Ising chain, with J₁, J₂, J₃, J₄, K, L and h

An infinite chain has spins σ = ±1. The energy is the sum over i of w = J₁σᵢ₋₁σᵢ + J₂σᵢ₋₂σᵢ + J₃σᵢ₋₃σᵢ + J₄σᵢ₋₄σᵢ + Kσᵢ₋₃σᵢ₋₂σᵢ₋₁σᵢ + Lσᵢ₋₄σᵢ₋₂σᵢ − hσᵢ. Bound the least energy per site, E₀, over all sequences, for (J₁, J₂, J₃, J₄, K, L, h) = (−4, 9, 4, 7, −3, −5, 5), (2, −1, 2, 2, 2, −1, 8) and (1, −1, 1, 1, 2, −2, 1).

A sequence is a walk v → v′ on 16 states, the last four symbols, and w(x) is the cost of appending x. For any function u, u(v′) − u(v) telescopes, so E₀ ≥ min [w + u(v′) − u(v)] over all steps. Any cycle's mean cost is an upper bound, and the best u reaches the minimum mean cycle.

For (−4, 9, 4, 7, −3, −5, 5), no step is cheaper than appending + to −−−+, so E₀ ≥ −4 − 9 − 4 − 7 − 3 − 5 − 5 = −37. Howard's policy iteration chooses one step p from each state, at first the cheapest. It keeps the best cycle, reroutes the states that miss it, and solves u(v) = w − (cycle mean) + u(v′) along p. The next round takes the steps of least w + u(v′). The table gives each round's p, after rerouting, and its u.

v | w(+) | w(−) | p₁ | u₁ | p₂ | u₂ | p₃ | u₃
++++ | 3 | −3 | − | 0 | − | 14/3 | − | 14/3
+++− | 17 | −17 | − | −8 | − | −14/3 | − | −14/3
++−+ | 1 | −1 | − | 24 | + | 24 | + | 24
++−− | 3 | −3 | − | −2 | − | 0 | − | 0
+−++ | 1 | −1 | − | 6 | − | 32/3 | − | 32/3
+−+− | 3 | −3 | − | 14 | + | 46/3 | − | 44/3
+−−+ | −13 | 13 | + | 16 | + | 14 | + | 14
+−−− | 1 | −1 | − | −10 | − | −28/3 | − | −28/3
−+++ | −1 | 1 | + | 10 | − | 26/3 | − | 26/3
−++− | 13 | −13 | − | −4 | − | −2/3 | − | −2/3
−+−+ | −23 | 23 | + | −6 | + | 0 | + | 0
−+−− | −21 | 21 | + | 6 | + | 16/3 | + | 16/3
−−++ | −3 | 3 | + | 18 | − | 44/3 | − | 44/3
−−+− | −1 | 1 | + | 4 | + | 34/3 | + | 34/3
−−−+ | −37 | 37 | + | −8 | + | −10 | + | −10
−−−− | −23 | 23 | + | −20 | + | −62/3 | + | −62/3

Gaps are relative to the full range of the energy per site, from the minimum to the maximum mean cycle, 106/3.
Round 1: repeating (−−−−++++) gives E₀ ≤ −11. The worst step, −−++ → −++−, gives E₀ ≥ 3 − 4 − 18 = −19, a gap of 23%.
Round 2: repeating (−−++−−) gives E₀ ≤ −37/3. The worst step, +−+− → −+−−, gives E₀ ≥ −3 + 16/3 − 46/3 = −13, a gap of 1.9%.
Round 3: repeating (−−++−−) gives E₀ ≤ −37/3. Take u = u₃. Then no excess Δ = w + u(v′) − u(v) + 37/3 is negative:

v | u | Δ(+) | Δ(−)
++++ | 14/3 | 46/3 | 0
+++− | −14/3 | 58 | 0
++−+ | 24 | 0 | 2
++−− | 0 | 88/3 | 0
+−++ | 32/3 | 34/3 | 0
+−+− | 44/3 | 2/3 | 0
+−−+ | 14 | 0 | 68/3
+−−− | −28/3 | 38/3 | 0
−+++ | 26/3 | 22/3 | 0
−++− | −2/3 | 50 | 0
−+−+ | 0 | 0 | 50
−+−− | 16/3 | 0 | 56/3
−−++ | 44/3 | 10/3 | 0
−−+− | 34/3 | 0 | 22/3
−−−+ | −10 | 0 | 212/3
−−−− | −62/3 | 0 | 106/3

Δ vanishes along −−−− → −−−+ → −−++ → −++− → ++−− → +−−− → −−−−, which repeats (++−−−−), so E₀ = (J₁ − J₂ − J₃ − J₄ + K + 3L + h)/3 = −37/3. No other cycle ties. A cheapest fault, …(++−−−−) +++−−−− (++−−−−)…, pays 10/3 on −−++ → −+++. Now vary h ≥ 0 alone. As E₀ is concave, certificates at the crossings and limits (not shown) prove the whole table.

a ground state | E₀ | range
(++−−−−) | (h − 42)/3 | 0 ≤ h ≤ 15/2
(+++−−−−) | (h − 88)/7 | 15/2 ≤ h ≤ 11
(++++−−−−) | −11 | 11 ≤ h ≤ 19
(+) | 8 − h | h ≥ 19

For (2, −1, 2, 2, 2, −1, 8), no step is cheaper than appending + to −−−−, so E₀ ≥ −2 + 1 − 2 − 2 − 2 − 1 − 8 = −16.

v | w(+) | w(−) | p₁ | u₁ | p₂ | u₂ | p₃ | u₃
++++ | −2 | 2 | + | 0 | − | 22/3 | − | 0
+++− | −10 | 10 | + | −18 | + | 0 | + | −52/7
++−+ | −2 | 2 | + | −10 | − | 14/3 | − | −20/7
++−− | −2 | 2 | + | −12 | − | 8/3 | − | −34/7
+−++ | −10 | 10 | + | −10 | + | 14/3 | + | −22/7
+−+− | −10 | 10 | + | −24 | + | −8/3 | + | −72/7
+−−+ | −2 | 2 | + | −12 | − | 8/3 | − | −34/7
+−−− | −10 | 10 | + | −26 | + | −14/3 | + | −86/7
−+++ | −4 | 4 | + | −2 | − | 28/3 | + | 10/7
−++− | −12 | 12 | + | −20 | + | −2 | + | −66/7
−+−+ | −8 | 8 | + | −16 | + | 2 | + | −40/7
−+−− | −8 | 8 | + | −18 | + | 0 | + | −52/7
−−++ | −12 | 12 | + | −12 | + | 8/3 | + | −36/7
−−+− | −12 | 12 | + | −26 | + | −14/3 | + | −86/7
−−−+ | −8 | 8 | + | −18 | + | 0 | + | −54/7
−−−− | −16 | 16 | + | −32 | + | −32/3 | + | −128/7

Gaps are relative to the full range, 150/7.
Round 1: repeating (+) gives E₀ ≤ −2. The worst step, ++++ → +++−, gives E₀ ≥ 2 − 18 = −16, a gap of 65%.
Round 2: repeating (+−+++−) gives E₀ ≤ −16/3. The worst step, −+++ → ++++, gives E₀ ≥ −4 + 22/3 − 28/3 = −6, a gap of 3.1%.
Round 3: repeating (−+−++++) gives E₀ ≤ −38/7. Take u = u₃. Then no excess Δ = w + u(v′) − u(v) + 38/7 is negative:

v | u | Δ(+) | Δ(−)
++++ | 0 | 24/7 | 0
+++− | −52/7 | 0 | 18
++−+ | −20/7 | 22/7 | 0
++−− | −34/7 | 24/7 | 0
+−++ | −22/7 | 0 | 64/7
+−+− | −72/7 | 0 | 128/7
+−−+ | −34/7 | 22/7 | 0
+−−− | −86/7 | 0 | 66/7
−+++ | 10/7 | 0 | 4/7
−++− | −66/7 | 0 | 22
−+−+ | −40/7 | 0 | 62/7
−+−− | −52/7 | 0 | 60/7
−−++ | −36/7 | 0 | 92/7
−−+− | −86/7 | 0 | 156/7
−−−+ | −54/7 | 0 | 62/7
−−−− | −128/7 | 0 | 150/7

Δ vanishes along +−+− → −+−+ → +−++ → −+++ → ++++ → +++− → ++−+ → +−+−, which repeats (++++−+−), so E₀ = (3J₂ + 3L − J₁ − J₃ − J₄ − K − 3h)/7 = −38/7. No other cycle ties. A cheapest fault, …(++++−+−) +++−+− (++++−+−)…, pays 4/7 on −+++ → +++−. Now vary J₂ alone.

a ground state | E₀ | range
(+) | J₂ − 1 | J₂ ≤ −7
(++++−+−) | (3J₂ − 35)/7 | −7 ≤ J₂ ≤ 0
(+++−+−) | (J₂ − 15)/3 | 0 ≤ J₂ ≤ 3/2
(+++−) | −9/2 | 3/2 ≤ J₂ ≤ 11/2
(+++−−−) | (−8 − J₂)/3 | 11/2 ≤ J₂ ≤ 25/4
(+++−−) | (−5 − 3J₂)/5 | 25/4 ≤ J₂ ≤ 25/2
(++−−) | 4 − J₂ | J₂ ≥ 25/2

For (1, −1, 1, 1, 2, −2, 1), no step is cheaper than appending + to −−−−, so E₀ ≥ −1 + 1 − 1 − 1 − 2 − 2 − 1 = −7.

v | w(+) | w(−) | p₁ | u₁ | p₂ | u₂
++++ | 1 | −1 | − | 8/3 | − | 8/3
+++− | −5 | 5 | + | 0 | + | 0
++−+ | 3 | −3 | − | 4/3 | − | 4/3
++−− | 5 | −5 | − | 16/3 | − | 4
+−++ | −5 | 5 | + | −2/3 | + | −2/3
+−+− | −3 | 3 | + | 2/3 | + | 2/3
+−−+ | 5 | −5 | − | 4/3 | − | 4/3
+−−− | −1 | 1 | + | 20/3 | − | 16/3
−+++ | 3 | −3 | − | 2/3 | − | 2/3
−++− | −3 | 3 | + | 2 | + | 2
−+−+ | −3 | 3 | + | 0 | + | 0
−+−− | −1 | 1 | + | 4 | + | 4
−−++ | −3 | 3 | + | 4/3 | + | 4/3
−−+− | −1 | 1 | + | 8/3 | + | 8/3
−−−+ | −1 | 1 | + | 4 | + | 4
−−−− | −7 | 7 | + | 2/3 | + | 2/3

Gaps are relative to the full range, 32/3.
Round 1: repeating (+−+++−) gives E₀ ≤ −11/3. The worst step, +−−− → −−−−, gives E₀ ≥ 1 + 2/3 − 20/3 = −5, a gap of 13%.
Round 2: repeating (+−+++−) gives E₀ ≤ −11/3. Take u = u₂. Then no excess Δ = w + u(v′) − u(v) + 11/3 is negative:

v | u | Δ(+) | Δ(−)
++++ | 8/3 | 14/3 | 0
+++− | 0 | 0 | 38/3
++−+ | 4/3 | 14/3 | 0
++−− | 4 | 6 | 0
+−++ | −2/3 | 0 | 34/3
+−+− | 2/3 | 0 | 10
+−−+ | 4/3 | 26/3 | 0
+−−− | 16/3 | 4/3 | 0
−+++ | 2/3 | 26/3 | 0
−++− | 2 | 0 | 26/3
−+−+ | 0 | 0 | 22/3
−+−− | 4 | 0 | 6
−−++ | 4/3 | 0 | 22/3
−−+− | 8/3 | 0 | 6
−−−+ | 4 | 0 | 10/3
−−−− | 2/3 | 0 | 32/3

Δ vanishes along +−+− → −+−+ → +−++ → −+++ → +++− → ++−+ → +−+−, which repeats (+++−+−), so E₀ = (J₂ + J₄ + 3L − J₁ − J₃ − K − h)/3 = −11/3. No other cycle ties. A cheapest fault, …(+++−+−) +++−+++−+− (+++−+−)…, pays 14/3 on ++−+ → +−++. Now vary J₄ alone.

a ground state | E₀ | range
(+++−) | (2J₄ − 7)/2 | J₄ ≤ −3/4
(+++−+−) | (J₄ − 12)/3 | −3/4 ≤ J₄ ≤ 8/3
(+++−+−−+−) | (−20 − 3J₄)/9 | 8/3 ≤ J₄ ≤ 17/6
(+++−−−−) | (−8 − 5J₄)/7 | 17/6 ≤ J₄ ≤ 4
(++++−−−−) | −J₄ | J₄ ≥ 4